Laser alignment of 2,6-dichlorophenol at 3 GW/cm²

Treat 2,6-dichlorophenol (SMILES Oc1c(Cl)cccc1Cl), with the dihedral C–C–O–H near 0°, as a rigid rotor with polarizabilities 20.14, 17.17 and 9.01 Å³ along its principal axes of inertia a, b and c (B3LYP/def2-SVPD), in a linearly polarized, nonresonant laser. With no angular momentum about the polarization, a state is a function of the polarization's direction n = (x, y, z) in that frame. In GHz, with L = −i n×∇ on the unit sphere, rounded rotational constants, a coupling of 0.3163 per Å³·GW/cm² and an isotropic shift dropped,

H = 2.08 L_x² + 0.852 L_y² + 0.604 L_z² − 10.6x² − 7.7y².

Ignoring nuclear spin, bound the ground level E, the distance δ to the lowest level that is odd under n → −n, and the alignment ⟨x²⟩. All claims are about this model, not about experiment.

Bounds, including derived ones, are rounded outwards (lower ones down, upper ones up). Percentages come from the printed numbers.

Write X = x², Y = y² and Z = z², so that X + Y + Z = 1. Since ‖(iL_x − w·yz)ψ‖² ≥ 0, L_x² ≥ w(Z − Y) − w²YZ for any real w, and cyclically for the other axes. The choices w = (−0.88, 2.7, −1.82) give

2.08 L_x² ≥ −1.8304(Z − Y) − 1.610752YZ,
0.852 L_y² ≥ 2.3004(X − Z) − 6.21108ZX,
0.604 L_z² ≥ −1.09928(Y − X) − 2.0006896XY,

so H ≥ U ≈ −7.2003X − 6.9689Y − 4.1308Z − 1.6108YZ − 6.2111ZX − 2.0007XY. A quadratic on a triangle is lowest at a corner, or at a stationary point of an edge or of the inside. The corners give −7.2003, −6.9689 and −4.1308, and the stationary points −7.5976 at (0.747, 0, 0.253), −7.5915 at (0.558, 0.442, 0) and −7.6077 at (0.652, 0.202, 0.145). Hence E ≥ −7.608, where the potential alone gives −10.6.

The table shows what each square is worth, with the other w's optimized again. If the w's add to zero, U is the local energy of the exponential of a quadratic form, as in Barta's method. Slack is the distance to the best upper bound below, −7.23578921, relative to the zero-point energy 3.36.

choice | bound | slack
all three free | −7.608 | 11%
sum zero: (−0.88, 2.7, −1.82) | −7.608 | 11%
without 2.08 L_x² | −7.972 | 22%
without 0.852 L_y² | −8.76 | 45%
without 0.604 L_z² | −8.146 | 27%

Here the third free parameter gains almost nothing over Barta's form.

From above, |x|² has ⟨x²⟩ = 5/7 and energy 1.456·4/3 − 10.6·5/7 − 7.7/7, so E ≤ −6.730, too high by 15% of the zero-point energy. To converge, keep the spherical harmonics of one parity up to degree J (Ritz's upper bound), and among the rest replace the potential by −10.6. That lowers H and leaves only degree J + 2 coupled, while higher degrees lie above 0.604(J + 4)(J + 5) − 10.6.

J (even, odd) | E | odd level | δ | time
0, 1 | [−8.4, −6.1] | [−7.13, −6.44] | [−1.1, 2.0] | 10 ms
2, 3 | [−7.252, −7.189] | [−6.8760, −6.8667] | [0.313, 0.386] | 10 ms
4, 5 | [−7.23585, −7.23541] | [−6.874367, −6.874330] | [0.36104, 0.36152] | 10 ms
6, 7 | [−7.23579020, −7.23578921] | [−6.874362728, −6.874362674] | [0.361426, 0.361428] | 20 ms

This passes the three squares at J = 2. Without the laser δ would be 1.456, so it is now 0.25 of that. E is concave in the coefficient 10.6 of −x², with slope −⟨x²⟩. It is at least −7.17587 at 10.5 and −7.29611 at 10.7, and at most −7.23578 midway. So (−7.17587 + 7.23578)/0.1 ≤ ⟨x²⟩ ≤ (−7.23578 + 7.29611)/0.1, and the a axis of 2,6-dichlorophenol has 0.5991 ≤ ⟨x²⟩ ≤ 0.6033. The last Ritz state has means (0.601, 0.232, 0.167) for (X, Y, Z), uncertified.

Gaps and ratios use the printed bounds unless stated. Intermediate decimals and uncertified values are each rounded from full precision.